Confining the equilibrium size of ³A₂u in two electrons on five charges 1/2 (centred square)

Two electrons move in the continuum around fixed point charges: X(2), X(3), X(4) and X(5) go round a square, at a distance R from X(1) at its centre. In atomic units Ĥ = h₁ + h₂ + 1/r₁₂ + C/R, with h = −∇²/2 − (1/2)/r_X(1) − (1/2)/r_X(2) − (1/2)/r_X(3) − (1/2)/r_X(4) − (1/2)/r_X(5). Here C/R is the centres' exact repulsion, so C is 4·(1/4)/1 + 4·(1/4)/1.414 + 2·(1/4)/2 ≈ 1.957. The point group is D4h, with X(1) at (0, 0, 0)R and X(2) at (1.00, 0, 0)R and the others placed by symmetry. E(R) is the lowest level in ³A₂u (transforming like z). Where is its minimum, with the shape held fixed?

Bounds are rounded outwards (lower ones down, upper ones up), C is rounded down in the bound for small R, and each chord's constant term comes from its rounded slope. Gaps and percentages come from the printed numbers, and the gaps are rounded up.

At each size, h is replaced by certified lower bounds on its levels, and 1/r₁₂ by the smaller (Q r₁₂ Q)⁻¹ on a set Q of orbital pairs. That is Bazley's lower bound on E, and it also gives a ρ below the next level. A normalized ψ of K correlated Gaussians gives the upper bound λ, with residual r = (Ĥ − λ)ψ. For a shift c that makes Ĥ + c positive, (Ĥ − E)(Ĥ − ρ)/(Ĥ + c) ≥ 0. This weighted form of Temple's inequality puts E within the gap μ(ρ + c)/(ρ − λ) of λ, for a certified μ ≥ ⟨r|(Ĥ + c)⁻¹|r⟩, rounded up far enough to cover the rounding of λ. An uncertified scan with a small basis locates the well and guides the choice of sizes. At R = 3.08, where ρ = −0.272 and c = 1.475:

K | λ | weighted gap
8 | −0.3222 | 0.00186·1.203/0.0502 ≤ 0.0446
16 | −0.32301 | 0.000313·1.203/0.05101 ≤ 0.00739
32 | −0.32314 | 4.74×10⁻⁵·1.203/0.05114 ≤ 0.00112
64 | −0.323159 | 6.75×10⁻⁶·1.203/0.051159 ≤ 0.000159
128 | −0.3231611 | 1.21×10⁻⁶·1.203/0.0511611 ≤ 0.0000285

The well's lowest upper bound is U = −0.3231611, at R = 3.08. Other sizes, each with its own c, can do with fewer Gaussians where they lie well above that:

R | Bazley | ρ | K | λ | weighted gap | best lower bound L | seconds
1 | 0.1190 | 0.258 | 8 | 0.1233 | 0.00295·3.001/0.1347 ≤ 0.0658 | 0.1190 | 21
2.2 | −0.3029 | −0.204 | 32 | −0.299270 | 4.76×10⁻⁵·1.517/0.095270 ≤ 0.000758 | −0.300028 | 34
2.87 | −0.3250 | −0.268 | 128 | −0.3222506 | 1.28×10⁻⁶·1.241/0.0542506 ≤ 0.0000293 | −0.3222799 | 190
3.03 | −0.3256 | −0.272 | 128 | −0.3231072 | 1.07×10⁻⁶·1.213/0.0511072 ≤ 0.0000254 | −0.3231326 | 180
3.08 | −0.3257 | −0.272 | 128 | −0.3231611 | 1.21×10⁻⁶·1.203/0.0511611 ≤ 0.0000285 | −0.3231896 | 170
3.14 | −0.3256 | −0.273 | 128 | −0.3231103 | 1.22×10⁻⁶·1.174/0.0501103 ≤ 0.0000286 | −0.3231389 | 180
3.3 | −0.3247 | −0.275 | 128 | −0.3224413 | 1.43×10⁻⁶·1.142/0.0474413 ≤ 0.0000345 | −0.3224758 | 170
4.2 | −0.3122 | −0.291 | 64 | −0.310359 | 9.84×10⁻⁶·0.884/0.019359 ≤ 0.000450 | −0.310809 | 57
9 | −0.2466 | −0.247 | 32 | −0.233 | no bound | −0.2466 | 22
15 | −0.2259 | −0.227 | 32 | −0.194 | no bound | −0.2259 | 36
19 | −0.3073 | −0.308 | 32 | −0.185 | no bound | −0.3073 | 28
40 | −0.2562 | −0.258 | 32 | −0.168 | no bound | −0.2562 | 30
85 | −0.2356 | −0.236 | 32 | −0.162 | no bound | −0.2356 | 34

Scaling lengths by R turns R²Ĥ into a kinetic energy plus R times a fixed potential, so R²E is concave and lies above its chords. Between sizes a and b, R²(E − U) is therefore at least its own chord less |U|(R − a)(b − R). Give each size with L > U the reach w = R√((L − U)/|U|), rounded down. By Cauchy–Schwarz, E stays above U between two sizes whose reaches add up to more than the step between them:

R | L − U | w | w + next w, against the step
1 | 0.4421611 | 1.16 | 1.748 > 1.2
2.2 | 0.0231331 | 0.588 | 0.737 > 0.67
2.87 | 0.0008812 | 0.149 | 0.1774 > 0.16
3.03 | 0.0000285 | 0.0284 | —
3.08 | −0.0000285 | no reach | —
3.14 | 0.0000222 | 0.026 | 0.177 > 0.16
3.3 | 0.0006853 | 0.151 | 0.972 > 0.9
4.2 | 0.0123521 | 0.821 | 5.201 > 4.8
9 | 0.0765611 | 4.38 | 12.6 > 6
15 | 0.0972611 | 8.22 | 12.42 > 4
19 | 0.0158611 | 4.2 | 22.4 > 21
40 | 0.0669611 | 18.2 | 62.4 > 45
85 | 0.0875611 | 44.2 | —

For small R, uniting the centres and dropping the electrons' repulsion (1s 2s, charge 5/2) gives E ≥ −3.90625 + 1.9571/R, which is at least 0.00 up to R = 0.5. Its reach there is 0.5, and 1.66 > 0.5 joins it to R = 1. For large R, the lowest level of h is above −0.1486 at R = 85 and never falls on stretching (Lieb and Simon), so from there on E ≥ −0.2972 > U. Over all R, then, E is lowest between R = 3.03 and 3.14 (±1.8%). The chords there, rounded down to R²E ≥ 3.0483706 − 1.9851547R and 3.0999708 − 2.0019080R, keep E above −0.323193 and −0.323200, so that minimum is in [−0.323200, −0.3231611]. The minimum is between 0.0731611 and 0.073200 below separated centres with one 1s electron on a charge 1/2 and one 1s electron on another charge 1/2 (−1/8 − 1/8 = −0.25), a depth known to ±0.027%. Other ways of breaking up, or of changing shape, may lie lower. Bazley's bounds alone first exceed U at R = 2.2 and 4.2, going outwards.